A local average in the three-state Potts antiferromagnet in a field on the prismatic pentagonal lattice

The infinite prismatic pentagonal lattice has sites A, B and C in each cell (x,y). The bonds are A–B, A–B(−1,0), A–C(0,−1), B–C, C–C(1,0) and their translates, where a bare letter means cell 0. Each site has a colour a, b or c. δᵢⱼ is 1 for equal colours, uᵢ is 1 for colour a, and both are otherwise 0. The Boltzmann weight has a factor (2/3)^δᵢⱼ for each bond and 3^uᵢ for each site. Bound ⟨uᵢ⟩ on site B, averaged over the lattice's symmetries, in any periodic Gibbs state.

Bounds are rounded outwards (lower ones down, upper ones up), and the gaps between them come from the printed numbers.

Averaging over lattice symmetries and exchanging b and c keeps a state Gibbs. In a Gibbs state any finite set of free sites has Boltzmann probabilities given its boundary (the Dobrushin–Lanford–Ruelle equations), but the boundary's distribution is unknown. So any quantity's average lies between its least and greatest conditional mean, and terms that average to zero by symmetry may be added to it first. The tables give these conditional means, with one boundary state for each distinct row of means, and in each ⟨X⟩ is the wanted average.

Let site 0 = A be free, with the boundary 1 = B, 2 = B(−1,0), 3 = C(0,−1). Take X = u₀ and Y = (u₁ + u₂)/2. By symmetry ⟨X⟩ = ⟨Y⟩.
boundary | odds a:b:c | X | Y | X − (3/14)(X − Y) | X − (3/13)(X − Y)
aaa | 8:9:9 | 4/13 | 1 | 83/182 | 0.467
aab | 4:2:3 | 4/9 | 1 | 0.563 | 0.573
aba | 4:2:3 | 4/9 | 1/2 | 0.4563 | 0.457
abb | 18:4:9 | 18/31 | 1/2 | 0.563 | 0.562
abc | 3:1:1 | 3/5 | 1/2 | 0.579 | 15/26
bba | 18:4:9 | 18/31 | 0 | 0.4562 | 0.447
bbb | 81:8:27 | 81/116 | 0 | 0.549 | 0.537
bbc | 27:4:6 | 27/37 | 0 | 0.573 | 0.561
bca | 3:1:1 | 3/5 | 0 | 0.471 | 0.462
X − (3/14)(X − Y) is least at aaa, so ⟨X⟩ ≥ 83/182. X − (3/13)(X − Y) is greatest at abc, so ⟨X⟩ ≤ 15/26.

Let sites 0 = C(0,−1) and 1 = A be free, with the boundary 2 = B(0,−1), 3 = C(1,−1), 4 = C(−1,−1), 5 = B, 6 = B(−1,0). Take X = u₁ and Y = (u₅ + u₆)/2. By symmetry ⟨X⟩ = ⟨Y⟩.
boundary | X | Y | X − (8/37)(X − Y) | X − (7/31)(X − Y)
aaaaa | 140/347 | 1 | 0.532 | 0.538
aaaab | 28/51 | 1/2 | 0.538 | 0.538
aaabb | 630/929 | 0 | 0.532 | 0.525
aaabc | 105/151 | 0 | 0.545 | 2520/4681
aabaa | 92/239 | 1 | 0.518 | 0.524
aabab | 69/130 | 1/2 | 0.524 | 0.524
aabac | 46/87 | 1/2 | 0.523 | 0.522
aabbb | 621/937 | 0 | 0.519 | 0.513
aabbc | 207/305 | 0 | 0.532 | 0.525
aabcc | 207/314 | 0 | 0.517 | 0.510
abbaa | 100/273 | 1 | 0.503 | 0.509
abbab | 45/88 | 1/2 | 0.509 | 0.509
abbac | 30/59 | 1/2 | 0.507 | 0.507
abbbb | 0.646 | 0 | 0.506 | 0.500
abbbc | 0.661 | 0 | 0.518 | 0.512
abbcc | 0.6404 | 0 | 0.502 | 0.496
abcaa | 4/11 | 1 | 0.501 | 0.507
abcab | 36/71 | 1/2 | 0.506 | 0.505
abcbb | 162/253 | 0 | 0.502 | 0.496
abcbc | 27/41 | 0 | 0.516 | 0.510
bbbaa | 0.350 | 1 | 0.491 | 0.497
bbbab | 0.494 | 1/2 | 0.495 | 0.495
bbbac | 267/544 | 1/2 | 0.493 | 0.493
bbbbb | 0.629 | 0 | 0.493 | 0.487
bbbbc | 0.645 | 0 | 0.506 | 0.499
bbbcc | 0.624 | 0 | 0.489 | 0.483
bbcaa | 28/81 | 1 | 0.487 | 0.493
bbcab | 0.488 | 1/2 | 0.491 | 0.491
bbcac | 56/115 | 1/2 | 0.490 | 0.490
bbcbb | 0.623 | 0 | 0.488 | 0.482
bbcbc | 189/295 | 0 | 0.502 | 0.496
bbccc | 0.6212 | 0 | 0.48689 | 0.481
X − (8/37)(X − Y) is least at bbccc, so ⟨X⟩ ≥ 0.4868. X − (7/31)(X − Y) is greatest at aaabc, so ⟨X⟩ ≤ 2520/4681.

Using every such identity gives a linear program for the boundary states' probabilities. Each row below adds one set of free sites, which replaces any that it contains. Gaps are relative to |⟨uᵢ⟩ − 1/3|, the distance from random states, which is 0.181 at the last row's midpoint.
region added | unknowns | ⟨uᵢ⟩ ≥ | ⟨uᵢ⟩ ≤ | gap | time
each single site | 30 | 0.503 | 0.523 | 11% | 0.01 s
B(−1,0), A | 45 | 0.5122 | 0.5161 | 2.2% | 0.01 s
C(0,−1), A | 95 | 0.5129 | 0.5154 | 1.4% | 0.02 s
C, C(1,0) | 211 | 0.5133 | 0.5152 | 1.0% | 0.04 s
A, B, A(1,0) | 256 | 0.51378 | 0.51455 | 0.43% | 0.07 s
B(0,−1), C(0,−1), A | 302 | 0.51383 | 0.51444 | 0.34% | 0.08 s
B(−1,0), A, B, A(1,0) | 428 | 0.51396 | 0.51428 | 0.18% | 0.2 s
A, B, A(1,0), B(1,0), A(2,0) | 806 | 0.51400 | 0.51422 | 0.12% | 3 s

In row 6, the range is [0.3966, 0.6254] from one region and its own symmetries alone, [0.5128, 0.5155] with identities between single sites and [0.5137, 0.5146] with those between pairs. The largest shifts, in total variation, that each neighbour alone can cause in a site's distribution sum to as much as 4×57/350 ≈ 0.651, so Dobrushin's criterion proves the Gibbs state unique. With the weight (2/3)^(δᵢⱼ) changed to w^(δᵢⱼ), row 6 gives [0.4370, 0.4526] at w = 1/3, [0.4762, 0.4798] at w = 1/2, [0.5460, 0.5462] at w = 4/5 and [0.5654, 0.5655] at w = 7/8.